Is there a gap in a qubit chain with the moves 010 ↔ 100 and 011 ↔ 110?

Each site of an infinite chain has the states |0⟩, |1⟩, and H = Σhᵢ, where hᵢ acts on 3 consecutive sites as P₁ + P₂ + P₃, with orthogonal projectors on
P₁: |010⟩ − |100⟩
P₂: 3|011⟩ − 2|110⟩
P₃: the span of |001⟩, |101⟩, |111⟩
Bound Δ, the infimum of the positive spectrum over all finite defects and domain walls between zero-energy states.

All bounds are rounded outwards (lower ones down, upper ones up). The percentage width comes from the printed bounds, as does the percentage after “at least”, which is rounded down.

The moves conserve the count N(1). Up to period 3, the repeating pattern on which no term acts is 0.

Upper bounds. H maps a finite defect in such patterns only to other shapes and positions of it, and any positive level among these is at least Δ (z is the Bloch phase per step, tried at ±1). A search of hundreds of defects for low levels gave this example:
- …000 1 000… only hops, in steps of 1. On it 2H = 4 − z − z⁻¹. At z = 1 this is 1.

On 4 sites, h₁+h₂ splits the strings on which it acts into connected classes:
0001: 1
0010 0100 1000: [[3,−1,0], [−1,2,−1], [0,−1,1]]/2, characteristic polynomial (x − 1)(4x² − 8x + 1), eigenvalues (2 − √3)/2, 1, (2 + √3)/2
0011 0110 1010 1100: [[44,−12,0,0], [−12,26,0,−12], [0,0,39,−13], [0,−12,−13,21]]/26, characteristic polynomial (x − 1)(x − 2)(338x² − 676x + 149), eigenvalues (26 − 3√42)/26, 1, (26 + 3√42)/26, 2
0101 1001 (and 2 more with this spectrum): [[3,−1], [−1,3]]/2, eigenvalues 1, 2
1111: 2

On 5 sites, h₁+h₂+h₃ has these lowest classes:
00001: 1
00010 00100 01000 10000: [[3,−1,0,0], [−1,4,−1,0], [0,−1,2,−1], [0,0,−1,1]]/2, characteristic polynomial (x − 1)(2x³ − 8x² + 8x − 1), eigenvalues 0.145, 1, 1.40, 2.45
00011 00110 01010 01100 10010 10100 11000: [[44,−12,0,0,0,0,0], [−12,52,0,−12,0,0,0], [0,0,52,−13,−13,0,0], [0,−12,−13,39,0,0,−12], [0,0,−13,0,52,−13,0], [0,0,0,0,−13,52,−13], [0,0,0,−12,0,−13,21]]/26, eigenvalues 0.360, 1.13, 1.37, 1.56, …
00101 01001 10001: [[5,−1,0], [−1,4,−1], [0,−1,3]]/2, characteristic polynomial (x − 2)(4x² − 16x + 13), eigenvalues (4 − √3)/2, 2, (4 + √3)/2
00111 01101 10101 11001: [[70,−12,0,0], [−12,52,0,−12], [0,0,65,−13], [0,−12,−13,47]]/26, characteristic polynomial (x − 2)(x − 3)(338x² − 1352x + 1163), eigenvalues (52 − 3√42)/26, 2, (52 + 3√42)/26, 3
01011 01110 10011 10110 11010 11100: [[57,−12,−13,0,0,0], [−12,52,0,0,−12,0], [−13,0,57,−12,0,0], [0,0,−12,52,0,−12], [0,−12,0,0,47,−13], [0,0,0,−12,−13,47]]/26, eigenvalues 1, 20/13 (×2), 32/13 (×2), 3
01111 11011 11110: [[35,−6,0], [−6,26,−6], [0,−6,30]]/13, eigenvalues 20/13, 32/13, 3
10111 11101: [[35,−6], [−6,30]]/13, eigenvalues 2, 3

A short certificate, checked exactly, is M = {h₂,h₃} + {h₁,h₃} + ΣᵢΣ_P aᵢ(P) Pᵢ ≥ 0, where h = ΣP:
projector | a₁, a₂, a₃ | 1 − Σa
P₁ | 0.01, 0.8, −0.62 | 0.81
P₂ | 1, 0.4, −1.21 | 0.81
P₃ | 0.24, −0.06, 0.01 | 0.81
The anticommutators have total weight 1 at each distance up to 2, as in H², and farther terms commute and have products ≥ 0. So the translates of M add up to at most H² − 0.81H, and Δ ≥ 0.81.

Lower bounds. Let εₘ be the least nonzero level of m consecutive terms with open ends. Terms more than 2 apart commute, so their products are ≥ 0, and ‖h‖ ≤ 1. Squaring the block and adding its translates, as Knabe did, then gives Δ ≥ (mεₘ − 2²)/(m − 2), which no length below makes positive. More flexibly, a semidefinite program makes Σᵢⱼhᵢhⱼ/(m − |i − j|) − γΣhᵢ/m + Y⊗1 − 1⊗Y ≥ 0 on the block, where Y acts on the excited states of m − 1 terms, within each class of strings that they connect. Over all translates Y cancels and only distant products are missing, so H² ≥ γH and Δ ≥ γ.
m | largest matrix | εₘ ≥ | in the class of | unknowns in Y | γ | seconds
3 | 7 | 0.1453 | 00010 | 27 | 0.999999 | 0.03
4 | 13 | 0.1463 | 000010 | – | not run | <0.01
5 | 24 | 0.1464 | 0000010 | – | not run | 0.01
6 | 46 | 0.1464 | 00000010 | – | not run | 0.02
7 | 86 | 0.1464 | 000000010 | – | not run | 0.03
8 | 166 | 0.1464 | 0000000010 | – | not run | 0.06
9 | 314 | 0.1464 | 00000000010 | – | not run | 0.3

What mattered at m = 3. Each version of that inequality is limited by a worst block state (uncertified), whose products at distance 0, 1, … add up to about the best γ, in units of its energy. With Y = 0 it has 38, 60, 2% of its energy on successive terms, whereas Y forces equal shares.
version | % of its energy in the leading parts of h | products by distance | γ
Y = 0 | P₁: 82, P₃: 18 | 1.000, −1.336, 0.191 | none
full | P₃: 100 | 1.000, ≈0, ≈0 | 0.999999

So 0.999999 ≤ Δ ≤ 1, a width of under 0.001% of the upper bound. The level ε₉ ≤ 0.1465, with 38, 57, 5, <1, ≈0, ≈0, ≈0, ≈0, ≈0% of its energy on successive terms, lies at least 85% below Δ: the ends put it inside the bulk gap.